10 repelling beads joined by 9 springs into a tree

Classical beads a to j move in three dimensions. Each of the springs ab, bc, cd, de, dj, ef, eg, eh, ei has the energy r²/2, and each of the 45 pairs of beads adds 1/r, r being their distance. Springs can cross. Enclose the lowest energy E₀.

Bounds are rounded outwards (lower ones down, upper ones up), the best c down, and energies in other dimensions up. Unless stated otherwise, gaps come from the printed bounds, and shares of the gap are rounded so that they add up.

For any w > 0, 1/r ≥ m(w) − wr²/2 with m = (3/2)w^(1/3), and equality at w = 1/r³. Giving each pair a weight w leaves Σ m(w) plus a quadratic form in the positions, with the matrix Ω = L − L(w), where L is the springs' graph Laplacian and L(w) that of the weights. So Ω ⪰ 0 proves E₀ ≥ Σ m(w).

Equal weights. The degrees are 1, 2, 2, 3, 5, 1, 1, 1, 1, 1, and det(λ − L) = λ(λ − 1)³(λ⁶ − 15λ⁵ + 81λ⁴ − 195λ³ + 208λ² − 86λ + 10). Its lowest nonzero root, 0.18745, must cover the eigenvalue 10w of L(w), so w = 0.01874 (rounded down) and E₀ ≥ 17.92.

Paths. There are 9, 15, 11, 6, 4 pairs at graph distances D = 1, 2, 3, 4, 5. Try w = c/D³. By Cauchy–Schwarz a pair's r² is at most D times the sum of r² along a shortest path, so it loads each spring there by c/D², shared equally among such paths. The loads, divided by c, are
de: 1 + 6/4 + 9/9 + 5/16 + 4/25 = 3.9725
cd: 1 + 3/4 + 7/9 + 6/16 + 4/25 = 3.0628
bc: 1 + 2/4 + 3/9 + 6/16 + 4/25 = 2.3683
ef eg eh ei: 1 + 4/4 + 2/9 + 1/16 + 1/25 = 2.3247
dj: 1 + 2/4 + 5/9 + 1/16 = 2.1181
ab: 1 + 1/4 + 1/9 + 2/16 + 4/25 = 1.6461
Loads up to 1 keep Ω ⪰ 0, so c ≈ 0.2517. The unrounded c gives m ≈ 0.9471, 0.4736, 0.3157, 0.2368, 0.1894 and E₀ ≥ 21.27. Testing Ω directly allows c = 0.3696, for 24.18.

Free weights. E is convex in the Gram matrix of the beads, so its minimum in 9 dimensions is easy to find, and its unrounded distances give the best w, here rounded down.
pairs | D | r | w | m | r in 3D
ab | 1 | 1.152 | 0.653 | 1.3014 | 1.15
bc | 1 | 1.345 | 0.411 | 1.1152 | 1.35
cd | 1 | 1.551 | 0.268 | 0.9671 | 1.55
de | 1 | 1.849 | 0.158 | 0.8109 | 1.86
dj | 1 | 1.230 | 0.537 | 1.2192 | 1.23
ef eg eh ei | 1 | 1.347 | 0.409 | 1.1134 | 1.34–1.37
ac | 2 | 2.497 | 0.0642 | 0.6006 | 2.50
bd | 2 | 2.894 | 0.0412 | 0.5181 | 2.90
ce | 2 | 3.270 | 0.0286 | 0.4587 | 3.29
cj | 2 | 2.065 | 0.113 | 0.7252 | 2.04
df dg dh di | 2 | 2.684 | 0.0517 | 0.5588 | 2.53–2.86
ej | 2 | 2.640 | 0.0543 | 0.5680 | 2.66
fg fh fi gh gi hi | 2 | 2.019 | 0.121 | 0.7419 | 1.78–2.61
ad | 3 | 4.046 | 0.015 | 0.3699 | 4.05
be | 3 | 4.585 | 0.0103 | 0.3264 | 4.60
bj | 3 | 3.219 | 0.0299 | 0.4656 | 3.19
cf cg ch ci | 3 | 3.987 | 0.0157 | 0.3756 | 3.82–4.40
fj gj hj ij | 3 | 3.367 | 0.0261 | 0.4449 | 3.19–3.87
ae | 4 | 5.724 | 0.00533 | 0.2620 | 5.75
aj | 4 | 4.293 | 0.0126 | 0.3490 | 4.27
bf bg bh bi | 4 | 5.243 | 0.00694 | 0.2861 | 5.08–5.75
af ag ah ai | 5 | 6.350 | 0.0039 | 0.2361 | 6.18–6.90
Ω has the diagonal 0.234, 0.827, 1.052, 1.774, 3.107, 0.124, 0.124, 0.124, 0.124, 0.149, and exact elimination finds only the positive pivots 0.234, 0.313, 0.255, 0.175, 0.232, 0.002, 0.002, 0.002, 0.0007. So E₀ ≥ 26.56. Weights of 14 digits (<0.01 s) give 26.58, and with the best of 150 descents in 3D,
26.58 ≤ E₀ ≤ 26.73.

Relative to the upper bound, the gap is 33% with equal weights, 20% with paths, 9.5% with the best c and 0.56% with free weights. The relaxed optimum spans 5 dimensions (numerically), with Σx² = 49.1, 3.44, 2.04, 2.04, 2.04 along its principal axes. The trial has Σx² = 49.9, 5.73, 3.40. Of the gap, from unrounded values, under 0.1% is the quadratic form Ω, and the tangents lose over 99.9%, led by the rows of fg (77.9%), fj (8.7%) and df (5.4%). The best energies found in 1D (30.72) and in 2D (27.14) obey the same bound.